Cutting planes from counting electrons and coupling spins: 4 electrons in 7 orbitals of CuAl at 3.70 Å

CuAl, with its nuclei 3.70 Å apart along z. We keep 4 electrons in 7 localized ROHF/def2-SVP orbitals of the triplet, and freeze the other 38. Filled in the mean field: 1 = s(Al). Half filled: 2 = s(Cu), 3 = px(Al). Empty: 4 = pz(Al), 5 = outer σ(Cu–Al), 6 = outer dxz(Al), 7 = outer sd(Al). Outer orbitals lie beyond the valence shells.

H = Σ h_pq E_pq + ½ Σ (pq|rs)(E_pq E_rs − δ_qr E_ps), where E_pq = a_p†a_q + b_p†b_q, and a and b annihilate up and down electrons. Our bounds are for this finite model, defined by these rounded integrals, with h_pq = h_qp, (pq|rs) = (qp|rs) = (rs|pq) and all others zero. Repulsion integrals under 12 were replaced by their mean field. All energies are in millihartree.
h11 = −1156, h22 = −689, h33 = −883, h44 = −873, h55 = −575, h66 = −513, h77 = −546, h12 = 18, h14 = 22, h15 = 89, h17 = 55, h24 = 105, h25 = −88, h27 = −7, h36 = −37, h45 = 34, h47 = −14, h57 = −32
(11|11) = 343, (11|22) = 155, (11|33) = 298, (11|44) = 302, (11|55) = 242, (11|66) = 335, (11|77) = 319, (22|22) = 257, (22|33) = 145, (22|44) = 167, (22|55) = 168, (22|66) = 167, (22|77) = 154, (33|33) = 289, (33|44) = 258, (33|55) = 225, (33|66) = 299, (33|77) = 286, (44|44) = 291, (44|55) = 221, (44|66) = 303, (44|77) = 283, (55|55) = 202, (55|66) = 242, (55|77) = 232, (66|66) = 364, (66|77) = 314, (77|77) = 309
(13|13) = 62, (14|14) = 63, (15|15) = 29, (16|16) = 34, (17|17) = 34, (24|24) = 24, (25|25) = 19, (26|26) = 12, (34|34) = 16, (35|35) = 19, (36|36) = 44, (37|37) = 45, (45|45) = 12, (46|46) = 41, (47|47) = 26, (56|56) = 13, (57|57) = 15
(11|12) = −18, (11|15) = −54, (11|17) = −32, (11|24) = −45, (11|25) = 31, (11|36) = 25, (11|57) = −20, (22|12) = 17, (22|14) = −22, (22|24) = 28, (22|25) = 14, (22|36) = −14, (22|45) = −19, (22|57) = −19, (33|12) = −15, (33|15) = −45, (33|24) = −36, (33|25) = 27, (33|36) = 20, (33|57) = −22, (44|15) = −33, (44|17) = −37, (44|24) = −38, (44|25) = 25, (44|36) = 18, (44|57) = −15, (55|15) = −28, (55|24) = −17, (55|25) = 22, (55|57) = −18, (66|12) = −20, (66|15) = −56, (66|17) = −25, (66|24) = −42, (66|25) = 31, (66|36) = 43, (66|47) = −17, (66|57) = −26, (77|12) = −16, (77|15) = −48, (77|17) = −23, (77|24) = −40, (77|25) = 29, (77|36) = 24, (77|47) = −12, (77|57) = −22
(12|14) = −18, (12|36) = −16, (13|26) = −15, (13|35) = −18, (13|37) = 46, (13|46) = 42, (13|56) = −17, (14|36) = 42, (14|47) = −30, (15|36) = −13, (16|34) = 20, (16|56) = −15, (35|37) = −12, (35|46) = −13, (36|47) = −15, (37|46) = 24, (37|56) = −12, (46|56) = −12

How far can a lower bound on the energy E of the lowest triplet be raised by linear inequalities that can be derived by hand, with no new matrix conditions? The variational 2-RDM (two-electron reduced density matrix) lower bound, or bootstrap, is a semidefinite program. Its unknowns are the one- and two-body moments (expectation values), and it minimizes ⟨H⟩ under conditions that the true state meets. The moments that it finds, the minimizer, need not be those of any state. They can be taken real, and averaged over spin rotations and the changes of orbitals' signs that leave H unchanged. For an open shell, averaging over rotations makes the program smaller but the bound weaker. We start with the sum rules ⟨N⟩ = 4, ⟨E_pq N⟩ = 4⟨E_pq⟩ and ⟨S²⟩ = 2, and with ⟨O†O⟩ ≥ 0 for every O that removes two electrons (the P condition), adds two (Q) or moves one (G). At each step we try several further conditions, and keep the cheapest that gains at least nine tenths as much as the best.

For orbital 1, say, n1 = E11, m1 = 2 − n1, q1 = n1 − 1, S1 is its spin, and z1, s1 and d1 project on zero, single and double occupation. A configuration lists the number of electrons in each orbital. The upper bound comes from a trial state, here the lowest triplet eigenvector, at −2574.213. Its main configurations, with their weights rounded down, are 2110000 96.2%, 0112000 1.6%, 1110001 0.67%, 1101010 0.50%, 0211000 0.23%, 2011000 0.13%. Numbers are computed in floating point unless they are called proved. Proved bounds are rounded outwards. Unproved energies and gains can be off by 1 in their last digit, as we round them so that they add up. Working uses the printed numbers, an expectation value given without working uses the unrounded moments, and a 0 may be a small number rounded.

Step 1. P, Q and G give −2581.884, which leaves a gap of 7.671. We show a few of the moments, rounded, in units of 10⁻⁴. We mostly pick ones that differ a lot from the trial state's, or that a test below depends on.
moment | meaning | trial state | minimizer
q3 | excess electrons in px(Al) | −61 | −1182
s3 | px(Al) singly occupied | 9934 | 8791
z1 | s(Al) empty | 217 | 479
S1·S3 | spin correlation of s(Al) and px(Al) | −29 | 84
S3·S4 | spin correlation of px(Al) and pz(Al) | 9 | 272
E31² | a pair from s(Al) to px(Al) | 0 | −705
E41² | a pair from s(Al) to pz(Al) | −2547 | −3201
Against the trial state, the minimizer changes the terms of H that move no electrons by +13.97. Among the others, it saves most on moving a pair from s(Al) to px(Al) (−4.37), then a pair from s(Al) to pz(Al) (−4.12), then an electron from s(Cu) to pz(Al) (−3.65).

To find the numbered tests, we scan thousands of simple inequalities at the minimizer, and pick a few that it breaks, favouring short ones with a large estimated gain.

(1) While px(Al) holds one electron, the other orbitals have spin ½ or 3/2, to make 1 in all. Then S3·S = ½(S² + S3² − (S − S3)²) is 1 or −½. So S3·S ≤ s3.
⟨S3·S⟩ = ⟨¾ s3 + S1·S3 + S2·S3 + S3·S4 + S3·S5 + S3·S6 + S3·S7⟩ = ¾(8791) + 84 + 2186 + 272 + (−3) + (−12) + (−54) ≈ 9066
⟨s3 − S3·S⟩ = 8791 − 9066 = −275, which is impossible. The trial state gives 104. Mixing in 275/379 ≈ 73% of the trial state would repair it, so alone it can close at most that much of the gap.

(2) An odd number of electrons in px(Al) leaves a net spin. With Y = q3 and T = 2 S1 − S3, Y + 2Tz is odd, so its square is at least 1, and averaging over rotations gives 3Y² + 4T² ≥ 3.
⟨Y²⟩ = ⟨1 − s3⟩ = 10000 − 8791 = 1209
⟨T²⟩ = ⟨3 s1 + ¾ s3 − 4 S1·S3⟩ = 3(26) + ¾(8791) − 4(84) ≈ 6335
⟨3Y² + 4T² − 3⟩ = 3(1209) + 4(6335) − 30000 = −1033, which is impossible. The trial state gives 2193. So alone it can close at most 1033/3226 ≈ 32% of the gap.

(3) The spin of px(Al) can couple to s(Al) only while that holds one electron, and S1·S3 is −¾ in a singlet and ¼ in a triplet. So S1·S3 ≤ ¼ s1.
⟨¼ s1 − S1·S3⟩ = ¼(26) − 84 = −77.5, which is impossible. The trial state gives 65. So alone it can close at most 77.5/142.5 ≈ 54% of the gap.

A condition's cost is its number of Lagrange multipliers: one for an equation or inequality, and r(r + 1)/2 for each spin block with r rows, which makes 3724 for P, Q and G. Its gain is the rise in the bound when we add it and solve again.
condition | cost | gain
(1) alone | 1 | 0.762
(2) alone | 1 | 0.235
(3) alone | 1 | 0.363
(1) for every choice of orbitals | 7 | 1.214
(2) for every choice of orbitals | 42 | 0.246
(3) for every choice of orbitals | 42 | 0.457
We keep (1) for every choice of orbitals, and the gap falls to 6.457.

Step 2.
moment | meaning | trial state | minimizer
d7 | outer sd(Al) doubly occupied | 8 | 27
q3 | excess electrons in px(Al) | −61 | −885
s3 | px(Al) singly occupied | 9934 | 9100
m1q2 | holes in s(Al) times excess electrons in s(Cu) | 51 | −181
E31² | a pair from s(Al) to px(Al) | 0 | −511

(4) W = 5 S3·S7 − 3 S2·S7 vanishes unless outer sd(Al) has an unpaired electron. If only orbital 3 has one too, W ≥ −15/4, and if only 2 has, W ≥ −¾. If both have, W is ½ in the quartet and −4 or 3 in the doublets. So W ≥ −4 s7.
⟨4 s7 + 5 S3·S7 − 3 S2·S7⟩ = 4(70) + 5(−61) − 3(16) = −73, which is impossible. The trial state gives 53. So alone it can close at most 73/126 ≈ 58% of the gap.

(5) An orbital that is empty or doubly occupied acts as a spin ½ (Anderson's pseudospin), which adding a pair flips. W = ¼[(n1 − 1)(n2 − 1) − (E12² + E21²)] is a product of the pseudospins of s(Al) and s(Cu). It is ¼ or −¾ if neither is singly occupied, and otherwise 0. So W ≤ ¼(1 − s2).
⟨¼(1 − s2) − W⟩ = ⟨¼ − ¼ q2 − ¼ s2 + ¼ m1q2 + ½ E21²⟩ = 2500 − ¼(7) − ¼(9875) + ¼(−181) + ½(−35) ≈ −33, which is impossible. The trial state gives 3.9.

(6) Let T = S3 + S7, the spin of px(Al) and outer sd(Al), and R = S − T. They must couple to spin 1, so T·S = ½(S² + T² − R²) is 0 if T² = 0, and otherwise has these ranges: T² = ¾, −½ to 1; T² = 2, −1 to 2. So 4 T² − 3 T·S ≥ 0.
⟨T²⟩ = ⟨¾ s3 + ¾ s7 + 2 S3·S7⟩ = ¾(9100) + ¾(70) + 2(−61) = 6755.5
⟨T·R⟩ = ⟨S1·S3 + S2·S3 + S3·S4 + S3·S5 + S3·S6 + S1·S7 + S2·S7 + S4·S7 + S5·S7 + S6·S7⟩ = −15 + 2239 + 135 + (−8) + (−14) + 1 + 16 + (−9) + 7 + 9 = 2361
With T·S = T² + T·R, ⟨4 T² − 3 T·S⟩ = ⟨T² − 3 T·R⟩ = 6755.5 − 3(2361) = −327.5, which is impossible. The trial state gives 89. So alone it can close at most 327.5/416.5 ≈ 79% of the gap.

condition | cost | gain
(4) alone | 1 | 0.062
(5) alone | 1 | 0.115
(6) alone | 1 | 0.499
(3) alone | 1 | 0.000
(6) for every choice of orbitals | 21 | 0.756
(5) for every choice of orbitals | 42 | 0.115
(3) for every choice of orbitals | 42 | 0.016
(4) for every choice of orbitals | 210 | 0.068
The last addition has cut the gain of (3) from 0.363 to 0.000. We keep (6) for every choice of orbitals, and the gap falls to 5.701.

Step 3.
moment | meaning | trial state | minimizer
q3 | excess electrons in px(Al) | −61 | −1009
s3 | px(Al) singly occupied | 9934 | 8974
m1n4 | holes in s(Al) times electrons in pz(Al) | 780 | 1115
m1n7 | holes in s(Al) times electrons in outer sd(Al) | 104 | 208
E31² | a pair from s(Al) to px(Al) | 0 | −573

(7) An odd number of electrons in s(Al), outer σ(Cu–Al) and outer sd(Al) leaves a net spin. With Y = m1 − 2 n4 − n5 − n7 + 1 and T = S1 + S5 − S7, Y + 2Tz is odd, so 3Y² + 4T² ≥ 3.
⟨Y²⟩ = ⟨1 + 3 m1 − n5 − n7 + 2 z1 + 8 d4 + 2 d5 + 2 d7 − 4 m1n4 − 2 m1n5 − 2 m1n7 + 4 n4n5 + 4 n4n7 + 2 n5n7⟩ = 10000 + 3(763) − 65 − 107 + 2(369) + 8(187) + 2(18) + 2(22) − 4(1115) − 2(115) − 2(208) + 4(20) + 4(38) + 2(23) = 9603
⟨T²⟩ = ⟨¾ s1 + ¾ s5 + ¾ s7 + 2 S1·S5 − 2 S1·S7 − 2 S5·S7⟩ = ¾(25) + ¾(28) + ¾(62) + 2(−4) − 2(0) − 2(4) ≈ 70
⟨3Y² + 4T² − 3⟩ = 3(9603) + 4(70) − 30000 = −911, which is impossible. The trial state gives 605. So alone it can close at most 911/1516 ≈ 60% of the gap.

(8) W = ¼[(n3 − 1)(n7 − 1) + (E37² + E73²)] is a product of the pseudospins of px(Al) and outer sd(Al). It is ¼ or −¾ if neither is singly occupied, and otherwise 0. So W ≤ ¼(1 − s3).
⟨¼(1 − s3) − W⟩ = ⟨¼ + ¼ q3 − ¼ s3 − ¼ q3n7 − ½ E73²⟩ = 2500 + ¼(−1009) − ¼(8974) − ¼(−21) − ½(27) = −4, which is impossible. The trial state gives 1.7. So alone it can close at most 4/5.7 ≈ 70% of the gap.

condition | cost | gain
(7) alone | 1 | 0.078
(8) alone | 1 | 0.029
(5) alone | 1 | 0.147
(7) and (8) | 2 | 0.107
(8) for every choice of orbitals | 42 | 0.029
(5) for every choice of orbitals | 42 | 0.147
We keep (5) alone, and the gap falls to 5.554.

Step 4.
moment | meaning | trial state | minimizer
q3 | excess electrons in px(Al) | −61 | −1009
s3 | px(Al) singly occupied | 9934 | 8973
m1n4 | holes in s(Al) times electrons in pz(Al) | 780 | 1117
q2q3 | excess electrons in s(Cu) times excess electrons in px(Al) | −10 | −81
E31² | a pair from s(Al) to px(Al) | 0 | −570
Against the trial state, the minimizer changes the terms of H that move no electrons by +9.50. Among the others, it saves most on moving a pair from s(Al) to px(Al) (−3.54), then an electron from s(Al) to s(Cu) (−1.72), then a pair from s(Al) to outer sd(Al) (−1.21).

(9) X = −q2 − q3, or 2 less the electrons in s(Cu) and px(Al), takes integer values, so X² ≥ X.
⟨X⟩ = ⟨−q2 − q3⟩ = −(−46) − (−1009) = 1055
⟨X²⟩ = ⟨2 − s2 − s3 + 2 q2q3⟩ = 20000 − 9884 − 8973 + 2(−81) = 981
⟨½X(X − 1)⟩ = ½(981) − ½(1055) = −37, which is impossible. The trial state gives 23.9. So alone it can close at most 37/60.9 ≈ 61% of the gap.

(10) An odd number of electrons in s(Al) and outer sd(Al) leaves a net spin. With Y = m1 − 2 n4 − n7 + 1 and T = S1 + S7, Y + 2Tz is odd, so 3Y² + 4T² ≥ 3.
⟨Y²⟩ = ⟨1 + 3 m1 − n7 + 2 z1 + 8 d4 + 2 d7 − 4 m1n4 − 2 m1n7 + 4 n4n7⟩ = 10000 + 3(757) − 107 + 2(367) + 8(187) + 2(23) − 4(1117) − 2(208) + 4(37) = 9704
⟨T²⟩ = ⟨¾ s1 + ¾ s7 + 2 S1·S7⟩ = ¾(23) + ¾(62) + 2(0) ≈ 64
⟨3Y² + 4T² − 3⟩ = 3(9704) + 4(64) − 30000 = −632, which is impossible. The trial state gives 1150. So alone it can close at most 632/1782 ≈ 35% of the gap.

condition | cost | gain
(9) alone | 1 | 0.014
(10) alone | 1 | 0.034
(7) alone | 1 | 0.086
(7) and (8) | 2 | 0.107
(9) for every choice of orbitals | 21 | 0.014
(10) for every choice of orbitals | 105 | 0.039
We keep (7) and (8), and the gap falls to 5.447.

In one more step we solve with 6 conditions, but the one that we would keep narrows the gap by under 1%. We stop without it.

Erdahl's T1 condition is ⟨O†O + OO†⟩ ≥ 0 for any sum O of products of three annihilators. The three-body terms cancel. T2 is like T1, but for products of a creator followed by two annihilators. T2′ extends T2 by letting each of its two squares add its own single annihilators, on any of the same orbitals, to O.
These four additions cost 31, and close 29% of the gap. Leaving out each addition in turn would lose 0.020, 0.795, 0.147 and 0.107. For comparison, P, Q and G would leave 4.023 with all of T1 at a cost of 6958, or 0.510 with all of T2′ at a cost of 74781. On top of all of T2′, our inequalities would still gain 0.090, so it doesn't imply them all.

For the member of the multiplet with Sz = S, which S₊ annihilates, instead of the average over rotations, P, Q and G alone would cost 10675 and leave an energy gap of 0.328.

For the conditions that we kept, the Lagrange multipliers write H as a constant plus terms with nonnegative expectation values (a sum-of-squares certificate, too long to print). Rounding them and the trial state, checking in exact arithmetic and rounding the result outwards proves −2579.661 ≤ E ≤ −2574.213.
Evaluating the certificate in the trial state shows where the remaining gap is, rounded so as to add up: 1.748 in P, 0.426 in Q, 2.763 in G, 0.008 in (1) for every choice of orbitals, 0.357 in (6) for every choice of orbitals, 0.029 in (5) and 0.116 in (7) and (8).